Kerr modes with pair creation on a tree of five sites

The a are boson annihilation operators, with no limit on the numbers n = a†a. Enclose the lowest eigenvalue E₀ of
  (a) H = −4a₁†a₁ − 4a₃†a₃ − 4a₄†a₄ + 3a₁†²a₁² + 2a₂†²a₂² + 3a₃†²a₃² + 2a₄†²a₄² + 2a₅†²a₅² − (2a₁a₂ + 4a₁² + 2a₂a₃ + a₂a₄ + 3a₂² + 4a₃² + 2a₄a₅ + 3a₄² + 4a₅² + h.c.)
  (b) H = −8a₁†a₁ − 2a₂†a₂ − 8a₃†a₃ − 8a₄†a₄ − 2a₅†a₅ + a₁†²a₁² + a₂†²a₂² + a₃†²a₃² + a₄†²a₄² + 3a₅†²a₅² − (3a₁a₂ + 6a₁² + 3a₂a₃ + 4a₂a₄ + 6a₂² + 6a₃² + 6a₄a₅ + 6a₄² + 12a₅² + h.c.)
  (c) H = −2a₁†a₁ + 2a₂†a₂ − 2a₃†a₃ + a₁†²a₁² + a₂†²a₂² + a₃†²a₃² + 2a₄†²a₄² + 2a₅†²a₅² − (3a₁a₂ + 3a₂a₃ + 3a₂a₄ + 4a₂² + 3a₄a₅ + 4a₄² + 4a₅² + h.c.)

Bounds are rounded outwards (lower ones down, upper ones up). Percentages come from the rounded numbers as printed.

(a) With |A|² = A†A, put each term that changes the n's into a square:
  (1/6)|4a₁ − 3a₂†|² = 3/2 + (8/3)a₁†a₁ + (3/2)a₂†a₂ − (2a₁a₂ + h.c.)
  2|a₂ − a₃†|² = 2 + 2a₂†a₂ + 2a₃†a₃ − (2a₂a₃ + h.c.)
  |a₂ − a₄†|² = 1 + a₂†a₂ + a₄†a₄ − (a₂a₄ + h.c.)
  2|a₄ − a₅†|² = 2 + 2a₄†a₄ + 2a₅†a₅ − (2a₄a₅ + h.c.)
  (2/5)|−5 + 2a₁²|² = 10 + (8/5)a₁†²a₁² − (4a₁² + h.c.)
  (3/10)|−5 + 2a₂²|² = 15/2 + (6/5)a₂†²a₂² − (3a₂² + h.c.)
  (2/5)|−5 + 2a₃²|² = 10 + (8/5)a₃†²a₃² − (4a₃² + h.c.)
  (3/14)|−7 + 2a₄²|² = 21/2 + (6/7)a₄†²a₄² − (3a₄² + h.c.)
  (2/5)|−5 + 2a₅²|² = 10 + (8/5)a₅†²a₅² − (4a₅² + h.c.)
Since a†²a² = n(n − 1), what is left is −109/2 and a function of each whole number n:
  (7/5)n₁(n₁ − 1) − (20/3)n₁ ≥ −58/5, at n₁ = 3
  (4/5)n₂(n₂ − 1) − (9/2)n₂ ≥ −87/10, at n₂ = 3
  (7/5)n₃(n₃ − 1) − 6n₃ ≥ −48/5, at n₃ = 3
  (8/7)n₄(n₄ − 1) − 7n₄ ≥ −100/7, at n₄ = 4
  (2/5)n₅(n₅ − 1) − 2n₅ ≥ −18/5, at n₅ = 3
The squares are nonnegative, so adding all this gives E₀ ≥ −716/7 ≥ −102.2858.

For an upper bound, take coherent states with α = (1.6, 1.6, 1.6, 1.8, 1.6), which replace each a and a† by its α. Then ⟨H⟩ = −4·2.56 − 4·2.56 − 4·3.24 + 3·6.5536 + 2·6.5536 + 3·6.5536 + 2·10.4976 + 2·6.5536 − 4·2.56 − 8·2.56 − 4·2.56 − 2·2.88 − 6·2.56 − 8·2.56 − 4·2.88 − 6·3.24 − 8·2.56 = −80.9088.

Hence −102.2858 ≤ E₀ ≤ −80.9088, a gap of 26% of the trial energy's depth below the vacuum (at 0).

(b) Take
  3|a₁ − a₂†|² = 3 + 3a₁†a₁ + 3a₂†a₂ − (3a₁a₂ + h.c.)
  3|a₂ − a₃†|² = 3 + 3a₂†a₂ + 3a₃†a₃ − (3a₂a₃ + h.c.)
  4|a₂ − a₄†|² = 4 + 4a₂†a₂ + 4a₄†a₄ − (4a₂a₄ + h.c.)
  |2a₄ − 3a₅†|² = 9 + 4a₄†a₄ + 9a₅†a₅ − (6a₄a₅ + h.c.)
  (6/11)|−11 + a₁²|² = 66 + (6/11)a₁†²a₁² − (6a₁² + h.c.)
  (1/2)|−12 + a₂²|² = 72 + (1/2)a₂†²a₂² − (6a₂² + h.c.)
  (6/11)|−11 + a₃²|² = 66 + (6/11)a₃†²a₃² − (6a₃² + h.c.)
  (1/2)|−12 + a₄²|² = 72 + (1/2)a₄†²a₄² − (6a₄² + h.c.)
  2|−6 + a₅²|² = 72 + 2a₅†²a₅² − (12a₅² + h.c.)
What is left is −367 and
  (5/11)n₁(n₁ − 1) − 11n₁ ≥ −793/11, at n₁ = 13
  (1/2)n₂(n₂ − 1) − 12n₂ ≥ −78, at n₂ = 12
  (5/11)n₃(n₃ − 1) − 11n₃ ≥ −793/11, at n₃ = 13
  (1/2)n₄(n₄ − 1) − 16n₄ ≥ −136, at n₄ = 16
  n₅(n₅ − 1) − 11n₅ ≥ −36, at n₅ = 6
So E₀ ≥ −8373/11 ≥ −761.1819.

For an upper bound, take coherent states with α = (3.5, 3.5, 3.5, 3.5, 2.5). Then ⟨H⟩ = −8·12.25 − 2·12.25 − 8·12.25 − 8·12.25 − 2·6.25 + 150.0625 + 150.0625 + 150.0625 + 150.0625 + 3·39.0625 − 6·12.25 − 12·12.25 − 6·12.25 − 8·12.25 − 12·12.25 − 12·12.25 − 12·8.75 − 12·12.25 − 24·6.25 = −701.5625.

Hence −761.1819 ≤ E₀ ≤ −701.5625, a gap of 8.5% of the trial energy's depth below the vacuum (at 0).

(c) Take
  (1/2)|3a₁ − 2a₂†|² = 2 + (9/2)a₁†a₁ + 2a₂†a₂ − (3a₁a₂ + h.c.)
  (1/4)|3a₂ − 4a₃†|² = 4 + (9/4)a₂†a₂ + 4a₃†a₃ − (3a₂a₃ + h.c.)
  (3/20)|4a₂ − 5a₄†|² = 15/4 + (12/5)a₂†a₂ + (15/4)a₄†a₄ − (3a₂a₄ + h.c.)
  3|a₄ − a₅†|² = 3 + 3a₄†a₄ + 3a₅†a₅ − (3a₄a₅ + h.c.)
  (2/3)|−6 + a₂²|² = 24 + (2/3)a₂†²a₂² − (4a₂² + h.c.)
  (2/7)|−7 + 2a₄²|² = 14 + (8/7)a₄†²a₄² − (4a₄² + h.c.)
  (4/3)|−3 + a₅²|² = 12 + (4/3)a₅†²a₅² − (4a₅² + h.c.)
What is left is −251/4 and
  n₁(n₁ − 1) − (13/2)n₁ ≥ −14, at n₁ = 4
  (1/3)n₂(n₂ − 1) − (93/20)n₂ ≥ −371/20, at n₂ = 7
  n₃(n₃ − 1) − 6n₃ ≥ −12, at n₃ = 3
  (6/7)n₄(n₄ − 1) − (27/4)n₄ ≥ −117/7, at n₄ = 4
  (2/3)n₅(n₅ − 1) − 3n₅ ≥ −5, at n₅ = 3
So E₀ ≥ −9031/70 ≥ −129.0143.

For an upper bound, take coherent states with α = (1.8, 2.6, 1.8, 2, 1.6). Then ⟨H⟩ = −2·3.24 + 2·6.76 − 2·3.24 + 10.4976 + 45.6976 + 10.4976 + 2·16 + 2·6.5536 − 6·4.68 − 6·4.68 − 6·5.2 − 8·6.76 − 6·3.2 − 8·4 − 8·2.56 = −100.76.

Hence −129.0143 ≤ E₀ ≤ −100.76, a gap of 28% of the trial energy's depth below the vacuum (at 0).